Moment hierarchy for the transverse-field Ising ferromagnet on the bond-decorated dice lattice, J = (−1, −1), h = 1.5

Spins 1/2 with Pauli matrices X, Y, Z sit on the infinite dice lattice with an extra site on every bond. Its 2D cell has nine sites (A, B1, B2, C1 to C6), and C1(1,0) is C1 shifted by (1,0) cells. Each cell's twelve bonds form two symmetry classes:
class 1, J₁ = −1: B1–C1, B1–C2, B1–C3, B2–C4, B2–C5, B2–C6 (making three-arm stars)
class 2, J₂ = −1: A–C1(1,0), A–C2, A–C3(0,1), A–C4, A–C5(1,−1), A–C6(1,0) (making six-arm stars)
H = Σ J ZᵢZⱼ − h Σ Xᵢ counts each bond once, with h = 1.5. Bound the ground-state energy per site, e.

Bounds and proved ranges are rounded outwards (lower ends down, upper ends up). Gaps and percentages come from the printed numbers.

Let z₁, z₂ be the means of ⟨ZZ⟩ over each class and x(A), x(B), x(C) those of ⟨X⟩ over each letter's sites. Then e = −(2/3)z₁ − (2/3)z₂ − (1/6)x(A) − (1/3)x(B) − x(C). Squares give a first bound. Products are symmetrized, so that anticommuting strings cancel, and a string outside H is bounded by ±1.
Call A site 0 and C2, C4, C1(1,0), C3(0,1), C6(1,0), C5(1,−1) sites 1 to 6, with T₁ = Z₀Z₁+Z₀Z₂+Z₀Z₃+Z₀Z₄+Z₀Z₅+Z₀Z₆ and T₂ = X₀. For V = −1.34 + 0.15 T₁ + T₂,
  0 ≤ V² = 1.7956 − 0.402 T₁ − 2.68 T₂ + 0.0225 T₁² + 0.3 T₁T₂ + T₂².
On average T₁ = 6z₂, T₂ = x(A), T₁² ≤ 36, T₁T₂ = 0 and T₂² = 1, so −2.412 z₂ − 2.68 x(A) ≥ −3.6056.
Call B1 site 0 and C1, C2, C3 sites 1 to 3, with T₁ = Z₀Z₁+Z₀Z₂+Z₀Z₃ and T₂ = X₀. For V = −1.34 + 0.3 T₁ + T₂,
  0 ≤ V² = 1.7956 − 0.804 T₁ − 2.68 T₂ + 0.09 T₁² + 0.6 T₁T₂ + T₂².
On average T₁ = 3z₁, T₂ = x(B), T₁² ≤ 9, T₁T₂ = 0 and T₂² = 1, so −2.412 z₁ − 2.68 x(B) ≥ −3.6056.
Call C1 site 0 and B1, A(−1,0) sites 1 to 2, with T₁ = Z₀Z₁, T₂ = Z₀Z₂ and T₃ = X₀. For V = −1.34 + 0.37 T₁ + 0.52 T₂ + T₃,
  0 ≤ V² = 1.7956 − 0.9916 T₁ − 1.3936 T₂ − 2.68 T₃ + 0.1369 T₁² + 0.3848 T₁T₂ + 0.74 T₁T₃ + 0.2704 T₂² + 1.04 T₂T₃ + T₃².
On average T₁ = z₁, T₂ = z₂, T₃ = x(C), T₁² = 1, T₁T₂ ≤ 1, T₁T₃ = 0, T₂² = 1, T₂T₃ = 0 and T₃² = 1, so −0.9916 z₁ − 1.3936 z₂ − 2.68 x(C) ≥ −3.5877.
Multiplying by 0.06081, 0.123 and 25/67 and adding gives e ≥ −2.00144 + R, with the remainder R = 0.00001 z₁ + 0.000008 z₂ − 0.0037 x(A) − 0.0037 x(B) (rounded away from zero). Since z₁ ≥ −1, z₂ ≥ −1, x(A) ≤ 1 and x(B) ≤ 1, R ≥ −0.00742. So e ≥ −2.0089.

Any state bounds e from above. These repeat a unit along the given cell vectors, perhaps with commuting or disjoint gates on top, so that interval arithmetic can evaluate them on the infinite lattice.
optimized unit | repeated by | e ≤
nine unentangled spins | (1,0) (0,1) | −1.7898
nine spins with 12 commuting gates exp(−iθSᶻSᶻ), one a bond, in local axes | (1,0) (0,1) | −1.8054
one 15-site and one 12-site cluster | (1,0) (1,−3) | −1.8027
one 16-site and one 11-site cluster joined by four 4-site and two 3-site gates | (1,1) (1,−2) | −1.8073

The matrix ⟨P†Q⟩ over any list of operators is positive semidefinite in every state. A ground state averaged over symmetries keeps its energy, so entries can be equated under translations and 12 point operations, and many vanish or coincide by spin symmetries and time reversal. Optimizing over the remaining entries, or moments, is a semidefinite program, whose dual certificate is verified in interval arithmetic. Lists are centred on A, B1 and C1, with 1 included, and reach is the sum of an operator's sites' distances from the centre, in bonds. For example, with A, C2, C4, C1(1,0) as sites 0 to 3, the matrix's real part includes
P \ Q | Z₀ | Z₁ | Z₂ | Z₃ | iY₀
Z₀ | 1 | z₂ | z₂ | z₂ | x(A)
Z₁ | z₂ | 1 | ⟨Z₁Z₂⟩ | ⟨Z₁Z₃⟩ | 0
Z₂ | z₂ | ⟨Z₁Z₂⟩ | 1 | ⟨Z₂Z₃⟩ | 0
Z₃ | z₂ | ⟨Z₁Z₃⟩ | ⟨Z₂Z₃⟩ | 1 | 0
iY₀ | x(A) | 0 | 0 | 0 | 1

rung | operators added (how many at each centre) | moments | e ≥ | relative gap to −1.8073 | uncertified z₁, z₂, x(A), x(B), x(C) | seconds
1 | X, Y, Z to reach 1 (21+12+9); H's own bond strings to reach 1 (6+3+2) | 30 | −1.8857 | 4.3% | 0.65, 0.64, 0.55, 0.65, 0.72 | <0.1
2 | X, Y, Z to reach 3 (75+66+51); H's own bond strings to reach 5 (24+21+16) | 222 | −1.8435 | 2.0% | 0.63, 0.67, 0.45, 0.63, 0.69 | 0.1
3 | other Pauli strings on bonds to reach 1 (48+24+16) | 419 | −1.8206 | 0.74% | 0.60, 0.66, 0.42, 0.63, 0.70 | 0.3
4 | products of spins two steps apart to reach 2 (189+54+72) | 1204 | −1.8155 | 0.45% | 0.60, 0.66, 0.40, 0.63, 0.70 | 2
5 | X, Y, Z to reach 7 (309+291+267); other Pauli strings on bonds to reach 3 (96+48+72) | 4320 | −1.8115 | 0.23% | 0.61, 0.67, 0.39, 0.62, 0.69 | 35
Three-spin products live on connected triples.

Starting from rung 4's −1.8155, each group of operators is either dropped or extended by one shell, and the extensions' gains were used to choose rung 5:
operators | e ≥ if dropped | next reach (how many) | moments | e ≥ if extended
X, Y, Z | −1.8208 | 4 (93+102+105) | 1643 | −1.8134
H's own bond strings | −1.8160 | 7 (36+36+36) | 1437 | −1.8155
other Pauli strings on bonds | −1.8200 | 3 (96+48+72) | 1812 | −1.8146
products of spins two steps apart | −1.8206 | not run | – | –
three-spin products | absent | 2 (405+81+27) | 2046 | −1.8137
Dropping X, Y, Z costs most, 0.0053 or 65% of that rung's gap. Of the extensions that were run, that of X, Y, Z gains most, 0.0021 or 26% of that rung's gap.

Rung 5 raises the −2.0089 worked out above to −1.8115, with a separate certificate that isn't printed. So −1.8115 ≤ e ≤ −1.8073, which is 0.0175 to 0.0217 below the unentangled state's −1.7898. Quantum Monte Carlo on 900 sites at temperature 1/10 gives an uncertified −1.8081 ± 0.0004. Minimizing and maximizing a mean under rung 4 and e ≤ −1.8073 bounds it too.
symmetry-averaged mean | rung 5, uncertified | best trial state | proved range
z₁ | 0.608 | 0.615 | 0.492 to 0.701
z₂ | 0.671 | 0.681 | 0.551 to 0.758
x(A) | 0.391 | 0.366 | not run
x(B) | 0.617 | 0.609 | not run
x(C) | 0.688 | 0.679 | 0.606 to 0.779
ZZ on A–B1 (2 steps) | 0.690 | not run | 0.519 to 0.813
ZZ on A–C1 (3 steps) | 0.642 | not run | 0.486 to 0.751
ZZ on A–A(1,0) (4 steps) | 0.815 | not run | 0.601 to 0.956

At other values of h, rung 4 and a state with commuting gates, its repeating unit and angles chosen afresh for each row, give these bounds, beside some of the rung's uncertified means:
h | e ≥ | e ≤ | relative gap | x(A) | x(B) | x(C) | ZZ on A–B1
0 | −1.3334 | −1.3333 | 0.0075% | 0.00 | 0.00 | 0.00 | 1.00
0.5 | −1.3866 | −1.3864 | 0.014% | 0.09 | 0.17 | 0.25 | 0.98
1 | −1.5464 | −1.5445 | 0.12% | 0.21 | 0.38 | 0.48 | 0.90
2 | −2.1913 | −2.1671 | 1.1% | 0.69 | 0.84 | 0.87 | 0.32
2.5 | −2.6408 | −2.6297 | 0.42% | 0.86 | 0.93 | 0.95 | 0.11
3.5 | −3.5973 | −3.5939 | 0.095% | 0.94 | 0.97 | 0.98 | 0.04